Sums of squares for the gap of a 5-state chain with a matrix-product ground state

On an infinite chain with the states |0⟩, |1⟩, |2⟩, |3⟩, |4⟩, Ω has amplitudes ⋯A(s₁)A(s₂)⋯, where
A(0) = [[1,2,0], [−1,1,0], [0,0,1]]
A(1) = [[0,0,2], [0,0,1], [1,−1,0]]
A(2) = [[2,−2,0], [−2,−2,0], [0,0,0]]
A(3) = [[0,0,1], [0,0,−1], [1,1,0]]
A(4) = [[1,1,0], [2,−1,0], [0,0,−1]]
In H = Σhᵢ, each h = 3P₁ + P₂ acts on 2 adjacent sites. The P's project on the spans of these vectors:
P₁: |00⟩ + |02⟩ − |11⟩ + |13⟩ − |31⟩ + |33⟩ + |42⟩ + |44⟩; |02⟩ + |04⟩ − |11⟩ + |13⟩ − |22⟩ − |24⟩ + |40⟩ − |42⟩ + |44⟩; |04⟩ − |11⟩ − |13⟩ + 2|31⟩ + |40⟩ − |44⟩; 2|00⟩ − 2|13⟩ + |42⟩ + 2|44⟩; |00⟩ − |04⟩ − 3|24⟩ − |31⟩ + |33⟩ − |40⟩ − 2|42⟩; |00⟩ + |04⟩ − |11⟩ + |13⟩ + |22⟩ + |24⟩ − 4|33⟩ − |40⟩ + |42⟩ − 2|44⟩; 2|00⟩ + 2|04⟩ + 3|11⟩ + |13⟩ − 3|20⟩ − |31⟩ + 3|33⟩ − 2|44⟩; |00⟩ + 3|02⟩ − 2|04⟩ + 2|11⟩ + 3|20⟩ + |22⟩ + |24⟩ − 2|33⟩ + 4|40⟩ + |42⟩ − |44⟩
P₂: |03⟩ − |12⟩ − |30⟩ + |34⟩ + |41⟩ − |43⟩; |01⟩ − 2|10⟩ + |12⟩ − |32⟩ + |43⟩; |03⟩ + |10⟩ − 2|30⟩ − |32⟩ − |34⟩; |01⟩ + |12⟩ − |21⟩ − |23⟩ − 2|34⟩ − |43⟩; |03⟩ − |10⟩ − |12⟩ − 2|14⟩ − |32⟩ + |34⟩; |01⟩ + |03⟩ − |12⟩ + |30⟩ + |34⟩ − |41⟩ + 2|43⟩; |10⟩ + |21⟩ − 2|23⟩ + |30⟩ + |32⟩ + |41⟩ + |43⟩; |01⟩ − 2|03⟩ − |10⟩ + |14⟩ − |30⟩ − |32⟩ + |34⟩ − |43⟩
Bound the bulk gap Δ.

All bounds are rounded outwards (lower ones down, upper ones up). The percentage width comes from the printed bounds.

The entries of A(s₁)A(s₂) give the 2-site states that occur in Ω:
(1,1): −|00⟩ − 2|02⟩ + 5|04⟩ + 2|11⟩ + 2|13⟩ + 4|20⟩ + 8|22⟩ − 2|24⟩ + |31⟩ + |33⟩ + 3|44⟩
(1,2): 4|00⟩ − 6|02⟩ − |04⟩ − 2|11⟩ + 2|13⟩ + 2|20⟩ + 4|24⟩ − |31⟩ + |33⟩ + 3|40⟩ − 4|42⟩
(1,3): 4|01⟩ − |03⟩ + 2|10⟩ − 2|14⟩ + 2|21⟩ + 4|23⟩ + |30⟩ − |34⟩ + 3|41⟩
(2,1): −2|00⟩ − 4|02⟩ + |04⟩ + |11⟩ + |13⟩ − 6|24⟩ − |31⟩ − |33⟩ + 3|40⟩ + 6|42⟩
(2,2): −|00⟩ − 2|04⟩ − |11⟩ + |13⟩ − 6|20⟩ + 8|22⟩ + |31⟩ − |33⟩ + 3|40⟩ − 2|42⟩ + 3|44⟩
(2,3): −|01⟩ − 2|03⟩ + |10⟩ − |14⟩ − 6|21⟩ − |30⟩ + |34⟩ + 3|41⟩ + 3|43⟩
(3,1): |01⟩ + |03⟩ + 2|10⟩ + 4|12⟩ − |14⟩ + 3|34⟩ − |41⟩ − |43⟩
(3,2): −|01⟩ + |03⟩ + |10⟩ + 2|14⟩ + 3|30⟩ − 4|32⟩ + |41⟩ − |43⟩
(3,3): |00⟩ − |04⟩ + |11⟩ + 2|13⟩ + 3|31⟩ − |40⟩ + |44⟩
They span 9 of 25 dimensions. Products of length 2 span all 3×3 matrices and 3 sites have exactly 9 zero-energy states. So on any longer stretch those differ only by their end indices, and Ω is the infinite chain's only one.

The transfer map E(X) = ΣA(s)XA(s)ᵀ is [[6,−1,−1,9,5], [−3,−4,4,5,1], [−3,4,−4,5,1], [9,1,1,6,2], [2,0,0,2,2]] on X₁₁,X₁₂,X₂₁,X₂₂,X₃₃ and [[0,1,3,−1], [−3,2,0,−2], [3,−1,0,1], [0,−2,−3,2]] on X₁₃,X₂₃,X₃₁,X₃₂. From (x + 8)(x + 2)x(x − 1)(x − 3)²(x − 16)(x² + 3x − 16) = 0 its top eigenvalue is λ = 16, with left eigenvector L = diag(2, 2, 1) and right R = [[254,35,0], [35,250,0], [0,0,72]]. The next in modulus is −8, so the correlation length is 1.44.

One site has density matrix [[1864,0,−414,0,170], [0,577,0,74,0], [−414,0,4032,0,−578], [0,74,0,431,0], [170,0,−578,0,1736]]/8640. A single mode Σₓe^(ikx)(Oₓ − ⟨O⟩)Ω is orthogonal to Ω, so Δ is at most its energy f/S, where f and S are the Fourier sums over all x of ⟨O₀†HOₓ⟩ and of the connected Cₓ = ⟨O₀†Oₓ⟩. Cₓ and S come from unrounded values. The 9 best distinct bounds from the |s⟩⟨t|, with k the best multiple of π/2 or π/3 for each O:
O | ⟨O⟩ | C₀, C₁, C₂ | f | k | S | Δ ≤
|1⟩⟨0| | 0 | 233/1080, 0.00445, 0.00132 | 0.276 − 0.0133 cos k | 0 | 0.228 | 1.16
|1⟩⟨2| | 0 | 7/15, 0, 0.00232 | 0.640 + 0.0263 cos k | π | 0.470 | 1.31
|1⟩⟨4| | 0 | 217/1080, −0.00234, −0.00149 | 0.2835 − 0.01334 cos k | π/3 | 0.2005 | 1.39
|2⟩⟨0| | −23/480 | 0.213, −0.0397, 0.0194 | 0.391 − 0.0593 cos k | π | 0.354 | 1.28
|2⟩⟨1| | 0 | 577/8640, 0, 0.00232 | 0.107 − 0.00160 cos k | 0 | 0.0728 | 1.45
|2⟩⟨3| | 0 | 431/8640, 0, 0.00212 | 0.0755 + 0.00357 cos k | π | 0.0540 | 1.34
|2⟩⟨4| | −0.0669 | 0.196, −0.0945, 0.0474 | 0.3671 − 0.06715 cos k | π | 0.5720 | 0.760
|3⟩⟨0| | 0 | 233/1080, 37/10240, 0.00162 | 0.3320 + 0.01846 cos k | π | 0.2117 | 1.49
|3⟩⟨2| | 0 | 7/15, 0, 0.00212 | 0.707 − 0.00547 cos k | 0 | 0.471 | 1.49
Optimizing a plane wave of one tensor B that replaces the A's on 1, 2, 3 sites (36, 180, 900 parameters, 6 s) gives Δ ≤ 0.303, 0.270, 0.266 at k = 0.

Lower bounds. Let εₘ be the least nonzero level of m consecutive terms with open ends. Terms more than 1 apart commute, so their products are ≥ 0, and ‖h‖ ≤ 3. Squaring the block and adding its translates, as Knabe did, then gives Δ ≥ (mεₘ − 3)/(m − 1), which no length below makes positive. More flexibly, a semidefinite program makes Σᵢⱼhᵢhⱼ/(m − |i − j|) − γΣhᵢ/m + Y⊗1 − 1⊗Y ≥ 0 on the block, where Y acts on the excited states of m − 1 terms, within each class of strings that they connect. Over all translates Y cancels and only distant products are missing, so H² ≥ γH and Δ ≥ γ.
m | largest matrix | εₘ ≥ | unknowns in Y | γ | seconds
2 | 63 | 0.1984 | 72 | fails (≈ −0.68) | 0.07
3 | 313 | 0.2291 | 3422 | 0.193 | 14

What mattered at m = 3. Each version of that inequality is limited by a worst block state (uncertified), whose products at distance 0, 1, … add up to about the best γ, in units of its energy. With Y = 0 it has 26, 54, 20% of its energy on successive terms, whereas Y forces equal shares.
version | % of its energy in the leading parts of h | products by distance | γ
Y = 0 | P₁: 80, P₂: 20 | 2.603, −3.133, 0.071 | none
no products beyond distance 1 | P₁: 82, P₂: 18 | 2.641, −2.994 | none
full | P₂: 83, P₁: 17 | 1.349, −1.292, 0.136 | 0.193
The best trial state puts 14, 86% of its energy in P₁, P₂.

So 0.193 ≤ Δ ≤ 0.266, a width of 27% of the upper bound. A ring of 6 sites has gap 0.271 (uncertified), but these bounds are for the infinite chain.